The second gap of the optical superlattice 6 cos 2x + 5 cos 4x + 6 cos 6x

An atom on the infinite line has H = −d²/dx² + V with V = 6 cos 2x + 5 cos 4x + 6 cos 6x, of period π, in recoil units. Bound the gap between bands 2 and 3.

Bounds are rounded outwards (lower ones down, upper ones up). Percentages, and bounds on the gap for this V, come from the printed numbers.

V is even, so by Floquet theory gap n lies between the levels aₙ and bₙ that grow out of cos nx and sin nx. Here they are a₂ and b₂, of period π. Subdividing the period proves V ≥ v = −7.06, against −17 from the amplitudes alone.

a₂ is the second level among 1, cos 2x, cos 4x, …, where
V × 1 = 6 cos 2x + 5 cos 4x + 6 cos 6x
V cos 2x = 3 + 2.5 cos 2x + 6 cos 4x + 2.5 cos 6x + 3 cos 8x
V cos 4x = 2.5 + 6 cos 2x + 3 cos 6x + 2.5 cos 8x + 3 cos 10x
Twice the mean of f(H − E)g, for f and g up to cos 4x, is the matrix

  [−2E, 6, 5]
  [6, 6.5 − E, 6]
  [5, 6, 16 − E]

At E = 4.44 its pivots in Gaussian elimination (exact in sign) are −8.88, 6.11 and −0.0102. As two are negative, min–max gives a₂ < 4.44. On the omitted waves H − E ≥ q² + v − E, where q ≥ 6 is the wave number. So the Schur complement is at least the matrix minus Σ uuᵀ/(q² + v − E), with u each wave's column of couplings. For the lower bound take E = 4.24:

omitted | u | denominator
cos 6x | (6, 2.5, 3) | 36 − 7.06 − 4.24 = 24.7
cos 8x | (0, 3, 2.5) | 64 − 7.06 − 4.24 = 52.7
cos 10x | (0, 0, 3) | 100 − 7.06 − 4.24 = 88.7

The entries that change are
(1, 1): −8.48 − 36/24.7 ≈ −9.9374899
(1, 2): 6 − 15/24.7 ≈ 5.3927126
(1, 3): 5 − 18/24.7 ≈ 4.2712551
(2, 2): 2.26 − 6.25/24.7 − 9/52.7 ≈ 1.8361856
(2, 3): 6 − 7.5/24.7 − 7.5/52.7 ≈ 5.5540413
(3, 3): 11.76 − 9/24.7 − 6.25/52.7 − 9/88.7 ≈ 11.1755661

The pivots become −9.94, 4.76 and 0.000326. As only one is negative, a₂ ≥ 4.24.

b₂ is the lowest level among sin 2x, sin 4x, sin 6x, …, where
V sin 2x = −2.5 sin 2x + 2.5 sin 6x + 3 sin 8x
V sin 4x = 3 sin 6x + 2.5 sin 8x + 3 sin 10x
V sin 6x = 2.5 sin 2x + 3 sin 4x + 3 sin 8x + 2.5 sin 10x + 3 sin 12x
Up to sin 6x the matrix is

  [1.5 − E, 0, 2.5]
  [0, 16 − E, 3]
  [2.5, 3, 36 − E]

At E = 1.32 its pivots are 0.180, 14.7 and −0.655. As one is negative, b₂ < 1.32. For the lower bound take E = 1.17:

omitted | u | denominator
sin 8x | (3, 2.5, 3) | 64 − 7.06 − 1.17 = 55.77
sin 10x | (0, 3, 2.5) | 100 − 7.06 − 1.17 = 91.77
sin 12x | (0, 0, 3) | 144 − 7.06 − 1.17 = 135.77

The entries that change are
(1, 1): 0.33 − 9/55.77 ≈ 0.168623
(1, 2): 0 − 7.5/55.77 ≈ −0.134481
(1, 3): 2.5 − 9/55.77 ≈ 2.338623
(2, 2): 14.83 − 6.25/55.77 − 9/91.77 ≈ 14.619861
(2, 3): 3 − 7.5/55.77 − 7.5/91.77 ≈ 2.783793
(3, 3): 34.83 − 9/55.77 − 6.25/91.77 − 9/135.77 ≈ 34.534229

The pivots become 0.169, 14.5 and 0.611. As none is negative, b₂ ≥ 1.17.

So 2.92 ≤ a₂ − b₂ ≤ 3.27. With other numbers of waves in each sector:

waves | b₂ | a₂ | uncertainty/gap | time
2 | [1.10, 1.51] | [1.5, 8.6] | 243% | 3 ms
3 | [1.17, 1.32] | [4.24, 4.44] | 11% | 2 ms
4 | [1.1881, 1.1897] | [4.275, 4.325] | 1.7% | 2 ms
5 | [1.18820, 1.18903] | [4.275, 4.308] | 1.1% | 2 ms
6 | [1.188247, 1.188330] | [4.27782, 4.27806] | 0.010% | 3 ms
7 | [1.1882504, 1.1882516] | [4.277837, 4.277851] | 0.00049% | 3 ms

The gap therefore lies in [3.0895854, 3.0896006].

Perturbatively, a₂ − b₂ is about twice the amplitude for scattering from wave number −2 to 2. Keeping only forward steps:
−2 → 0 → 2: 3×3/4 ≈ 2.25
−2 → 2: 2.5
Twice their sum is about 9.50, which is 3.07 times the true value.

Changing one amplitude:

amplitude of cos 6x | a₂ − b₂
−6 | [9.06, 9.07]
0 | [5.87, 5.88]
3 | [4.36, 4.37]
6 | [3.08, 3.09]
12 | [1.34, 1.35]
18 | [0.462, 0.463]